Local energies of the spin-½ Heisenberg asymmetric sawtooth chain

Each cell n ∈ ℤ has spins aₙ and bₙ of length ½ (ħ = 1), and

H = Σₙ [aₙ·bₙ + 1.5 bₙ·aₙ₊₁ + 0.25 aₙ·aₙ₊₁].

Bound the ground-state energy per cell, e, by Barta's inequality with Jastrow functions.

Bounds are rounded outwards (lower ones down, upper ones up). Gaps come from the printed bounds.

No pattern of turns by π about z, repeating every one or two cells, makes all off-diagonal elements negative. So replace each by minus its size, which gives an energy e′ ≤ e. The gaps below include e − e′. The ground state is then nonnegative, so for any ψ > 0, e′ is an average of the local energy Hψ/ψ per cell over configurations, and at least its minimum. A pattern lists the sites in the order a₁, b₁, a₂, … and repeats.

For ψ = 1 the local energy is 0.6875 on ↑↑, −1.8125 on ↑↓, −0.5625 on ↑↑↑↓, −0.8125 on ↑↑↓↑, −55/48 on ↑↑↓↑↑↓ and −1.3125 on ↑↑↓↑↓↓, and a search of all patterns finds nothing lower than −1.8125.

For ψ = Πₙ u^(2 aᶻₙbᶻₙ) v^(2 bᶻₙaᶻₙ₊₁), lowering aᶻₙ and raising bᶻₙ multiplies ψ by v^(−2bᶻₙ₋₁ + 2aᶻₙ₊₁); lowering bᶻₙ and raising aᶻₙ₊₁, by u^(−2aᶻₙ + 2bᶻₙ₊₁); lowering aᶻₙ and raising aᶻₙ₊₁, by u^(−2bᶻₙ + 2bᶻₙ₊₁) v^(−2bᶻₙ₋₁ + 2bᶻₙ) (with the values before the move).

pattern | local energy | at u = 6/7, v = 2/3
↑↑ | 0.6875 | 0.6875
↑↓ | −0.5625 − 0.5v² − 0.75u² | −1.33574
↑↑↑↓ | −0.5625 | −0.5625
↑↑↓↑ | −0.8125 | −0.8125
↑↑↓↓ | −0.1875 − 0.75u⁻² − 0.125u⁻²v² | −1.2840
↑↓↓↑ | 0.0625 − 0.5v⁻² − 0.125u²v⁻² | −1.2691
↑↑↓↑↓↓ | −0.8125 − 0.25u⁻² − (1/24)u⁻²v² − (5/24)v² | −1.2706

Each piece of the local energy depends on at most five consecutive spins, so a configuration is a path through overlapping words, and the lowest is a cycle. The table shows a few, including the lowest from a search of them all, the pattern ↑↓, so e ≥ −1.3358.

A matrix-product state of bond dimension 32 gives e ≤ −1.17109. Each row below optimizes one factor for every product of z components of its type and of even degree. Distances count places in the order above. The factors printed above were simplified, so a row of the same type can do better. A gap is the distance to −1.17109 as a fraction of |e| ≈ 1.17109.

products | factors | e ≥ | gap | some lowest patterns | time
pairs, distance ≤ 1 | 2 | −1.313 | 12% | ↑↓, ↓↑, ↑↑↓↓ | 0.01 s
pairs, distance ≤ 2 | 4 | −1.297 | 11% | ↑↓, ↓↑, ↑↑↓↓ | 0.02 s
pairs, distance ≤ 3 | 6 | −1.248 | 6.6% | ↑↓, ↓↑, ↑↑↓↓ | 0.04 s
pairs, distance ≤ 4 | 8 | −1.244 | 6.2% | ↑↓, ↓↑, ↑↓↓↑ | 0.1 s
pairs, distance ≤ 5 | 10 | −1.243 | 6.1% | ↑↓, ↓↑, ↑↓↓↑ | 0.3 s
pairs, distance ≤ 6 | 12 | −1.242 | 6.1% | ↑↓, ↓↑, ↑↓↓↑ | 1 s
degree ≤ 4, distance ≤ 3 | 8 | −1.243 | 6.1% | ↑↓, ↓↑, ↑↑↓↓ | 0.09 s
degree ≤ 4, distance ≤ 4 | 16 | −1.239 | 5.8% | ↑↓, ↓↑, ↑↑↑↓↓↓ | 0.3 s

So local energies and that state give −1.239 ≤ e ≤ −1.17109. The lower bound comes from the optimized factors of the row “degree ≤ 4, distance ≤ 4”, by a separate certificate that is not printed. For comparison, locally translation-invariant density matrices on ten spins give e ≥ −1.17203 (0.4 s), a gap of 0.00094, which is 72 times narrower than the 0.06791 of local energies. Altogether, with those density matrices, −1.17203 ≤ e ≤ −1.17109.